Shooting with a truncated series for a Coulomb-plus-quadratic potential in four dimensions

(a) A particle in four dimensions has H = −∇² + V with V = r² − 16/r (ħ²/2m = 1). E₀ is its lowest energy. Enclose E₀ with a few terms of a Taylor series.
(b) E₀ is its lowest energy with angular momentum ℓ = 2. The rest is as in (a).
(c) E₀ is its lowest energy with angular momentum ℓ = 3. The rest is as in (a).

Bounds are rounded outwards (lower ones down, upper ones up). Gaps and percentages come from the rounded numbers as printed.

(a) The ground state has no node, so work among radial states. Here ∇²ψ = ψ″ + 3ψ′/r, with weight r³.

Solve (H − E)Pφ = 0 by a series P = Σcₙrⁿ with c₀ = 1, and cut it off, leaving (H − E)Pφ = Rφ. If P > 0 and R ≥ 0, Barta's inequality gives E₀ ≥ E. If R ≤ 0 up to a first zero of P, then Pφ cut off there is a trial state, and E₀ ≤ E.

With E = −283/10 and φ = e^(−13r/2), n(n + 2)cₙ = (13n − 19/2)cₙ₋₁ − (279/20)cₙ₋₂ + cₙ₋₄. So c₁ = (7/2)/3 = 7/6, c₂ = (77/4 − 279/20)/8 = 53/80 and c₃ = (3127/160 − 651/40)/15 = 523/2400. Stopping there,
  P = 523r³/2400 + 53r²/80 + 7r/6 + 1 > 0
  R = 523r⁵/2400 + 53r⁴/80 − 89917r³/48000 + 2447r²/2400 = r²(r − 1)²(523r/2400 + 73/75) + (1/8)r²(r − 3/5)² + 263r³/48000 + r²/800 ≥ 0
so E₀ ≥ −283/10 = −28.3.

With E = −141/5 and φ = e^(−11r/2), n(n + 2)cₙ = (11n − 21/2)cₙ₋₁ − (41/20)cₙ₋₂ + cₙ₋₄. So c₁ = (1/2)/3 = 1/6, c₂ = (23/12 − 41/20)/8 = −1/60 and c₃ = (−3/8 − 41/120)/15 = −43/900. Stopping there,
  P(4) = 1 + 2/3 − 4/15 − 688/225 < 0
  −R = 43r⁵/900 + r⁴/60 − 4763r³/18000 + 2039r²/3600 = r²(r − 1)²(43r/900 + 101/900) + r²(109/240 − 1583r/18000) ≥ 0 up to r = 4
so E₀ ≤ −141/5 = −28.2.

So −28.300 ≤ E₀ ≤ −28.200, a gap of 0.35% of the kinetic energy (28.8). Numerically (uncertified) E₀ ≈ −28.2703. On the same scale the lower bound misses it by 0.10%, and the upper by 0.24%.

(b) Writing ψ = r²Yf(r), with Y a spherical harmonic, makes f a radial function in 8 dimensions, with ∇²f = f″ + 7f′/r and weight r⁷.

With E = −13/4 and φ = e^(−7r/2), n(n + 6)cₙ = (7n + 3/2)cₙ₋₁ − 9cₙ₋₂ + cₙ₋₄. So c₁ = (17/2)/7 = 17/14 and c₂ = (527/28 − 9)/16 = 275/448. Stopping there,
  P = 275r²/448 + 17r/14 + 1 > 0
  R = 275r⁴/448 + 17r³/14 − 2027r²/448 + 369r/128 = r(r − 1)²(275r/448 + 22025/9352) + (3249/37408)r(r − 281/114)² ≥ 0
so E₀ ≥ −13/4 = −3.25.

With E = −2 and φ = e^(−3r), n(n + 6)cₙ = (6n − 1)cₙ₋₁ − 7cₙ₋₂ + cₙ₋₄. So c₁ = 5/7, c₂ = (55/7 − 7)/16 = 3/56 and c₃ = (51/56 − 5)/27 = −229/1512. Stopping there,
  P(4) = 1 + 20/7 + 6/7 − 1832/189 < 0
  −R = 229r⁵/1512 − 3r⁴/56 − 2683r³/1512 + 2161r²/756 = r²(r − 2)²(229r/1512 + 3151/6048) + r²(4 − r)(37/216 − r/32) + 5r²/56 ≥ 0 up to r = 4
so E₀ ≤ −2.

So −3.25 ≤ E₀ ≤ −2.00, a gap of 14% of the kinetic energy (8.63). Numerically (uncertified) E₀ ≈ −2.807. On the same scale the lower bound misses it by 5.1%, and the upper by 9.4%.

(c) Writing ψ = r³Yf(r), with Y a spherical harmonic, makes f a radial function in 10 dimensions, with ∇²f = f″ + 9f′/r and weight r⁹.

With E = 2/3 and φ = e^(−7r/2), n(n + 8)cₙ = (7n + 17/2)cₙ₋₁ − (155/12)cₙ₋₂ + cₙ₋₄. So c₁ = (31/2)/9 = 31/18 and c₂ = (155/4 − 155/12)/20 = 31/24. Stopping there,
  P = 31r²/24 + 31r/18 + 1 > 0
  R = 31r⁴/24 + 31r³/18 − 4517r²/288 + 6851r/432 = r(r − 3/2)²(31r/24 + 12013/2880) + (1369/960)r(r − 473/222)² ≥ 0
so E₀ ≥ 2/3 > 0.66.

With E = 2 and φ = e^(−3r), n(n + 8)cₙ = (6n + 5)cₙ₋₁ − 11cₙ₋₂ + cₙ₋₄. So c₁ = 11/9, c₂ = (187/9 − 11)/20 = 22/45, c₃ = (506/45 − 121/9)/33 = −1/15 and c₄ = (−29/15 − 242/45 + 1)/48 = −71/540. Stopping there,
  P(3) = 1 + 11/3 + 22/5 − 9/5 − 213/20 < 0
  −R = 71r⁶/540 + r⁵/15 − 209r⁴/108 + 1429r³/540 = r³(r − 2)²(71r/540 + 16/27) + r³(149/540 − 49r/540) ≥ 0 up to r = 3
so E₀ ≤ 2.

So 0.66 ≤ E₀ ≤ 2.00, a gap of 16% of the kinetic energy (8.17). Numerically (uncertified) E₀ ≈ 1.197. On the same scale the lower bound misses it by 6.6%, and the upper by 9.8%.